Classical Heisenberg spins on the centred rectangular lattice, with J₁, J₂, J₄ and J₆

The infinite centred rectangular lattice consists of the integer points (x, y) with x + y even, with metric R² = x² + 2y². Each site has a classical unit vector S in three dimensions, and H = Σ J Sᵢ·Sⱼ, counting each pair once, with couplings labelled by symmetry class.

class | R² | example | pairs per site
1 | 3 | (0,0) to (1,1) | 2
2 | 4 | (0,0) to (2,0) | 1
4 | 11 | (0,0) to (3,1) | 2
6 | 16 | (0,0) to (4,0) | 1

Bound the ground-state energy per site, E₀, for (J₁, J₂, J₄, J₆) = (12, 6, −11, 9), (−10, 1, 3, 4), (5, 3, −1, −1) and (6, 4, 4, −3).

Decimal bounds are rounded outwards (lower ones down, upper ones up). The field that saturates the spins is rounded up, and gaps come from the printed bounds.

The Luttinger–Tisza method relaxes |S| = 1 on every site to ⟨|S|²⟩ = 1 on average. The energy is then a quadratic form in Fourier modes, so E₀ ≥ min λ(k), where λ is Λ = ½ Σ J e^(ik·r), summed over the separations r. Here k·r = ux + vy.
Λ = 2J₁ cos u cos v + J₂ cos 2u + 2J₄ cos 3u cos v + J₆ cos 4u

Symmetric points of the zone give:
k₁ = (0°, 0°): 2J₁ + J₂ + 2J₄ + J₆
k₂ = (90°, 90°): J₆ − J₂
k₃ = (0°, 180°): J₂ + J₆ − 2J₁ − 2J₄

For (12, 6, −11, 9), in terms of each class's mean C = ⟨Sᵢ·Sⱼ⟩, the energy per site is E = 24C₁ + 6C₂ − 22C₄ + 9C₆ ≥ −61. A squared sum of the spins a, b, c, … of a cluster is never negative, and averaging it over the cluster's symmetry images constrains these means. Brackets give the classes of its pairs. Elaborate squares can do better than simple ones, but are listed only where they match the best bound from λ.
On the 4-site cluster a (−2,0), b (0,0), c (2,0), d (1,1) [bd, cd in class 1; ab, bc in 2; ad in 4; ac in 6], L₁ = ⟨|a + b + 2c + d|²⟩ = 7 + 6C₁ + 6C₂ + 2C₄ + 4C₆ ≥ 0.
On the triangle a (0,0), b (2,0), c (1,1) [ac, bc in 1; ab in 2], L₂ = ⟨|a + b + c|²⟩ = 3 + 4C₁ + 2C₂ ≥ 0.
On a (0,0), b (2,0), c (−1,1), d (3,1) [ac, bd in 1; ab in 2; ad, bc in 4; cd in 6], ⟨|a − b + c − d|²⟩ = 4 + 4C₁ − 2C₂ − 4C₄ − 2C₆, so L₃ = 2 + 2C₁ − C₂ − 2C₄ − C₆ ≥ 0.
On (0,0), (4,0), (1,1) [ac in 1; bc in 4; ab in 6], ⟨|a + 2b − c|²⟩ = 6 − 2C₁ − 4C₄ + 4C₆, so L₄ = 3 − C₁ − 2C₄ + 2C₆ ≥ 0. So E + 811/18 = (4/9)L₁ + (77/18)L₂ + (47/9)L₃ + (56/9)L₄ ≥ 0.
In floating point, λ = 17, 3, 13 at the symmetric points. A numerical search suggests the line k = (q, 0). Along it, with t = cos q, λ = 72t⁴ − 88t³ − 60t² + 90t + 3, which is least at t = −0.6092. The least found is −44.2828, at k = (127.5°, 0°). A grid of N steps along each reciprocal period misses at most B(2π/N)²/8, where B sums bounds on Λ's second derivatives in those phases. With B = 218, the grids N = 8, 64, 8192 (refined only where needed, in interval arithmetic) have the least λ = −41.5269, −44.1935, −44.2828, and so prove E₀ ≥ −58.4, −44.46, −44.2829.
Coplanar spins at azimuth k·r on the site at r, with k = (127.5°, 0°), all at polar angle 90° (as whenever none is given), have C = (−0.60876, −0.25882, 0.92388, −0.86603) and E ≤ −44.2827. So −44.2829 ≤ E₀ ≤ −44.2827. Relative to the size of the upper bound, the gaps were 38% (bonds), 1.7% (squares) and 0.00045% (Luttinger–Tisza, all from the grid and rounding). The lower bound used only ⟨|S|²⟩ = 1, so it holds for every mode. The uniform mode has eigenvalue 17, so at magnetization M, E ≥ −44.2829 + 61.2829M², and a field h ≥ 122.57, which adds −hM, saturates the spins.

For (−10, 1, 3, 4), E = −20C₁ + C₂ + 6C₄ + 4C₆ ≥ −31.
On the sites of L₂, L₅ = ⟨|a + b − c|²⟩ = 3 − 4C₁ + 2C₂ ≥ 0.
On (−2,0), (0,0), (1,1) [bc in 1; ab in 2; ac in 4], L₆ = ⟨|a − b + c|²⟩ = 3 − 2C₁ − 2C₂ + 2C₄ ≥ 0. So E + 47/2 = (7/2)L₅ + 3L₆ + 4(1 + C₆) ≥ 0.
Here λ = −9, 3, 19 at the symmetric points. A numerical search suggests the line k = (q, 0). Along it, with t = cos q, λ = 32t⁴ + 24t³ − 30t² − 38t + 3, which is least at t = 0.7035. The least found is −22.3862, at k = (45.3°, 0°). With B = 84, the grids N = 8, 64, 8192 have the least λ = −22.38478, −22.38478, −22.3862, and so prove E₀ ≥ −28.9, −22.486, −22.3863.
Coplanar spins with k = (45.3°, 0°) have C = (0.703395, −0.010472, −0.718126, −0.999781) and E ≤ −22.3862. So −22.3863 ≤ E₀ ≤ −22.3862. The gaps were 38% (bonds), 5.0% (squares) and 0.00045% (Luttinger–Tisza, all from the grid and rounding).

For (5, 3, −1, −1), E = 10C₁ + 3C₂ − 2C₄ − C₆ ≥ −16. Better, E + 8 = 2L₂ + L₃ ≥ 0.
Here λ = 10, −4, −6 at the symmetric points. A numerical search suggests the line k = (q, 0). Along it, with t = cos q, λ = −8t⁴ − 8t³ + 14t² + 16t − 4, which is least at t = −1/2. The least found is −8, at k = (120°, 0°).
Coplanar spins with k = (120°, 0°) have C = (−1/2, −1/2, 1, −1/2) and E = −8. So E₀ = −8. The gaps were 100% (bonds) and 0 (squares).

For (6, 4, 4, −3), E = 12C₁ + 4C₂ + 8C₄ − 3C₆ ≥ −27.
On the sites of L₆, ⟨|a + b + 2c|²⟩ = 6 + 4C₁ + 2C₂ + 4C₄, so L₇ = 3 + 2C₁ + C₂ + 2C₄ ≥ 0. So E + 19 = 4L₇ + 4(1 + C₁) + 3(1 − C₆) ≥ 0.
Here λ = 21, −7, −19 at the symmetric points. The least found is −19, at k₃.
Collinear spins with k = (0°, 180°) have C = (−1, 1, −1, 1) and E = −19. So E₀ = −19. The gaps were 42% (bonds) and 0 (squares).